Rydberg blockade on a 29-site patch of the honeycomb lattice, at detuning Δ = 1

29 atoms sit on a triangular grid of spacing 1 (dots are empty):
 .   .   .   1   .   2   3
   .   .   .   4   5   .   6
 7   .   8   9   .  10  11
  12  13   .  14  15   .  16
 .   .  17  18   .  19  20
  21  22   .  23  24   .  25
 .   .  26  27   .   .   .
   .   .   .  28  29   .   .
A radius of 1.9 blockades 90 pairs. No such pair may be doubly excited. In units of half the Rabi frequency, H = −Σ σˣᵢ − Δk on the allowed configurations, where k counts excited atoms and Δ = 1. Bound the lowest energy E₀.

Bounds, including those on Hψ/ψ, ⟨k⟩ and the cliques' levels, are rounded outwards (lower ones down, upper ones up). Widths come from the printed bounds.

Keeping the blockade only inside the cliques {1}, {2,3,6}, {4,8,9,14}, {5,10,11,15}, {7,12,13}, {16,19,20,25}, {17,21,22,26}, {18,23,24,27}, {28,29} enlarges the space, which can only lower the energy. Each clique is then a superatom whose drive grows as √size, with lowest level −(1 + √(1 + 4×4))/2 > −2.562, −(1 + √(1 + 4×3))/2 > −2.303, −(1 + √(1 + 4×2))/2 = −2 and −(1 + √(1 + 4×1))/2 > −1.619, so E₀ ≥ −5×2.562 − 2×2.303 − 2 − 1.619 = −21.035.

Off-diagonal elements are ≤ 0, so E₀ ≥ min Hψ/ψ for any ψ > 0 (Barta). The N(k) configurations with k excitations leave at most F(k) atoms free to be excited. Take ψ = 0.73ᵏ. Then Hψ/ψ (last column) is lowest for an excited set that leaves the most free:
k | N | such a set | its free atoms | F | −k/0.73 − k − 0.73F ≥
0 | 1 | {} | {1…29} | 29 | −21.17
1 | 29 | {7} | {1…6,8,9,10,11,14…29} | 26 | −21.35
2 | 316 | {1,7} | {2,3,6,8,10,11,14…29} | 22 | −20.8
3 | 1671 | {1,7,8} | {2,3,6,10,11,15,16,18…29} | 19 | −20.98
4 | 4646 | {1,7,8,21} | {2,3,6,10,11,15,16,18,19,20,23,24,25,27,28,29} | 16 | −21.16
5 | 6923 | {1,2,7,8,21} | {11,15,16,18,19,20,23,24,25,27,28,29} | 12 | −20.61
6 | 5463 | {1,2,7,8,11,25} | {18,21,22,23,24,26,27,28,29} | 9 | −20.79
7 | 2206 | {1,2,7,8,11,21,25} | {18,23,24,27,28,29} | 6 | −20.97
8 | 434 | {1,7,8,15,21,23,25,29} | {2,3,6} | 3 | −21.15
9 | 36 | {1,2,7,8,11,18,19,21,28} | {} | 0 | −21.33
So this ψ gives E₀ ≥ −21.35. From above, ψ = 0.75ᵏ weights the rows by N×0.5625ᵏ ≈ 1, 16.3, 100, 297, 465, 390, 173, 39.3, 4.35, 0.203. The unrounded weights give ⟨k⟩ ≥ 4.2165, so E₀ ≤ −(1 + 2/0.75)⟨k⟩ ≤ −15.46.

Now let ψ be any function of k. Barta gives E₀ ≥ −20.89 if every ratio r(k) = ψ(k+1)/ψ(k) has F(k)r(k) ≤ 20.89 − k − k/r(k−1). Rounding each down:
  r(0) = 20.89/29 → 0.72
  r(1) = (20.89 − 1 − 1/0.72)/26 → 0.711
  r(2) = (20.89 − 2 − 2/0.711)/22 → 0.73
  r(3) = (20.89 − 3 − 3/0.73)/19 → 0.725
  r(4) = (20.89 − 4 − 4/0.725)/16 → 0.71
  r(5) = (20.89 − 5 − 5/0.71)/12 → 0.737
  r(6) = (20.89 − 6 − 6/0.737)/9 → 0.749
  r(7) = (20.89 − 7 − 7/0.749)/6 → 0.757
  r(8) = (20.89 − 8 − 8/0.757)/3 → 0.773
and finally 20.89 − 9 − 9/0.773 ≈ 0.25 ≥ 0. This is a tridiagonal eigenproblem with squared off-diagonals (k+1)F(k) = 29, 52, 66, 76, 80, 72, 63, 48, 27. Rayleigh's upper bound replaces F(k) by its mean (k+1)N(k+1)/N(k), giving 29, 2²×316/29 ≈ 43.6, 3²×1671/316 ≈ 47.6, 4²×4646/1671 ≈ 44.5, 5²×6923/4646 ≈ 37.3, 6²×5463/6923 ≈ 28.4, 7²×2206/5463 ≈ 19.8, 8²×434/2206 ≈ 12.6, 9²×36/434 ≈ 6.72.

Barta's and Rayleigh's bounds, each optimized separately, with parameters counted after symmetry and widths relative to the 7.7235 that driving provably gains below −9:
  ψ(k), from the two tridiagonal eigenvalues (9 parameters): [−20.8802, −15.5767], 69%
  a factor per excited atom (29 parameters, 0.9 s): [−20.1880, −16.5743], 47%
  × a function of k (37 parameters, 0.8 s): [−19.0071, −16.5955], 31%
  × a factor per free atom (63 parameters, 3 s): [−17.3058, −16.7063], 7.8%
  eigenvector (all 21,725 configurations): [−16.7236, −16.7235]

Elsewhere ψ(k) gives [−6.18, −5.48] at Δ = −4, [−15.90, −11.99] at Δ = 0, [−27.06, −21.34] at Δ = 2 and [−181.35, −180.33] at Δ = 20. For large Δ the ends approach −9Δ − 27/Δ and −9Δ − 6.72/Δ.